Three lower bounds compared for a hindered plane rotor

(a) A plane rotor has H = −d²/dθ² + V with V = (1/10) cos θ + (1/10) cos 2θ, on 2π-periodic functions and in units of its rotational constant. E₀ is its lowest energy. Bound E₀ by a solvable potential, by a factorization and by Temple's inequality.
(b) As in (a), with V = (1/2) cos θ + (1/10) cos 2θ.

Bounds are rounded outwards (lower ones down, upper ones up), and energy variances are rounded up. Gaps, percentages and ratios of misses come from the rounded numbers as printed.

(a) The ground state has no node, so work among states even in θ. With c = cos θ ∈ [−1, 1], V = c²/5 + c/10 − 1/10.

Without V, level n is n². Since
  V + 9/80 = c²/5 + c/10 + 1/80 = (1/5)(c + 1/4)² ≥ 0
min–max gives E₀ ≥ −9/80.

For real W(θ), integrating ‖ψ′ + Wψ‖² by parts gives H = A†A + U, with A = d/dθ + W and U = V + W′ − W². As A†A ≥ 0, E₀ ≥ inf U, and a number lies under U if the difference can be written with no negative term. With W = ac sin θ, U = a²c⁴ + (−a² + 2a + 1/5)c² + c/10 − a − 1/10, and inf U is largest near a = −0.0640. For W = −(c/20) sin θ,
  W′ = 1/20 − c²/10 and W² = c²/400 − c⁴/400
  U = c⁴/400 + 39c²/400 + c/10 − 1/20
  U + 2/25 = c⁴/400 + 39c²/400 + c/10 + 3/100 = (1/12)(c + 3/5)² + c⁴/400 + 17c²/1200 ≥ 0
so E₀ ≥ −2/25 = −0.08.

Let E₁ be the next level in this sector. Without V, level n is n². Since
  V + 9/80 = c²/5 + c/10 + 1/80 = (1/5)(c + 1/4)² ≥ 0
min–max gives E₁ ≥ 1 − 9/80 = 71/80 > 5/6. If E₁ ≥ ρ, then (H − E₀)(H − ρ) ≥ 0, so a state of mean energy η < ρ and variance σ² gives Temple's bounds η − σ²/(ρ − η) ≤ E₀ ≤ η.

For ψ = 1 − c/6, Hψ = −c³/30 + 11c²/60 − c/20 − 1/10. Averaging over the normalized measure, ⟨cⁿ⁺²⟩/⟨cⁿ⟩ = (n + 1)/(n + 2) and odd moments vanish, so ⟨c²⟩ = 1/2, ⟨c⁴⟩ = 3/8 and ⟨c⁶⟩ = 5/16. Then
  ‖ψ‖² = ⟨c²/36 − c/3 + 1⟩ = 1/72 + 1 = 73/72
  (ψ, Hψ) = ⟨c⁴/180 − 23c³/360 + 23c²/120 − c/30 − 1/10⟩ = 1/480 + 23/240 − 1/10 = −1/480
  ‖Hψ‖² = ⟨c⁶/900 − 11c⁵/900 + 133c⁴/3600 − 7c³/600 − 41c²/1200 + c/100 + 1/100⟩ = 1/2880 + 133/9600 − 41/2400 + 1/100 = 41/5760
so η = (−1/480)/(73/72) = −3/1460 and σ² = (41/5760)/(73/72) − (3/1460)² < 0.00702. Thus E₀ ≥ −3/1460 − 0.00702/(5/6 + 3/1460) > −0.0105.

So −0.0105 ≤ E₀ ≤ −0.0020, a gap of 7.9% of the zero-point energy (0.107). Numerically (uncertified) E₀ ≈ −0.00587. On the same scale the lower bounds −0.1125, −0.0800 and −0.0105 miss it by 100%, 69% and 4.3%, and the upper by 3.6%. Here Temple's inequality comes 0.07413/0.00463 ≈ 16 times closer than the factorization.

(b) With c = cos θ ∈ [−1, 1], V = c²/5 + c/2 − 1/10.

Without V, level n is n². Since
  V + 2/5 = c²/5 + c/2 + 3/10 = (c + 1)(c/5 + 3/10) ≥ 0
min–max gives E₀ ≥ −2/5.

With W = (bc + a) sin θ, U = b²c⁴ + 2abc³ + (a² − b² + 2b + 1/5)c² + (−2ab + a + 1/2)c − a² − b − 1/10, and inf U is largest near a = −0.406 and b = −0.135. For W = (−2c/15 − 2/5) sin θ,
  W′ = −4c²/15 − 2c/5 + 2/15 and W² = −4c⁴/225 − 8c³/75 − 32c²/225 + 8c/75 + 4/25
  U = 4c⁴/225 + 8c³/75 + 17c²/225 − c/150 − 19/150
  U + 2/15 = (c + 1)[(1/150)(c − 1)² + c²(4c/225 + 37/450)] ≥ 0
so E₀ ≥ −2/15 > −0.13334.

Without V, level n is n². Since
  V + 2/5 = c²/5 + c/2 + 3/10 = (c + 1)(c/5 + 3/10) ≥ 0
min–max gives E₁ ≥ 1 − 2/5 = 3/5.

For ψ = 1 − 5c/12, Hψ = −c³/12 − c²/120 + c/8 − 1/10. Averaging over the normalized measure, ⟨cⁿ⁺²⟩/⟨cⁿ⟩ = (n + 1)/(n + 2) and odd moments vanish, so ⟨c²⟩ = 1/2, ⟨c⁴⟩ = 3/8 and ⟨c⁶⟩ = 5/16. Then
  ‖ψ‖² = ⟨25c²/144 − 5c/6 + 1⟩ = 25/288 + 1 = 313/288
  (ψ, Hψ) = ⟨5c⁴/144 − 23c³/288 − 29c²/480 + c/6 − 1/10⟩ = 5/384 − 29/960 − 1/10 = −15/128
  ‖Hψ‖² = ⟨c⁶/144 + c⁵/720 − 299c⁴/14400 + 7c³/480 + 83c²/4800 − c/40 + 1/100⟩ = 5/2304 − 299/38400 + 83/9600 + 1/100 = 1501/115200
so η = (−15/128)/(313/288) = −135/1252 and σ² = (1501/115200)/(313/288) − (135/1252)² < 0.000363. Thus E₀ ≥ −135/1252 − 0.000363/(3/5 + 135/1252) > −0.10835.

So −0.10835 ≤ E₀ ≤ −0.10782, a gap of 0.18% of the zero-point energy (0.292). Numerically (uncertified) E₀ ≈ −0.107979. On the same scale the lower bounds −0.40000, −0.13334 and −0.10835 miss it by 100%, 8.7% and 0.13%, and the upper by 0.054%. Here Temple's inequality comes 0.025361/0.000371 ≈ 68 times closer than the factorization.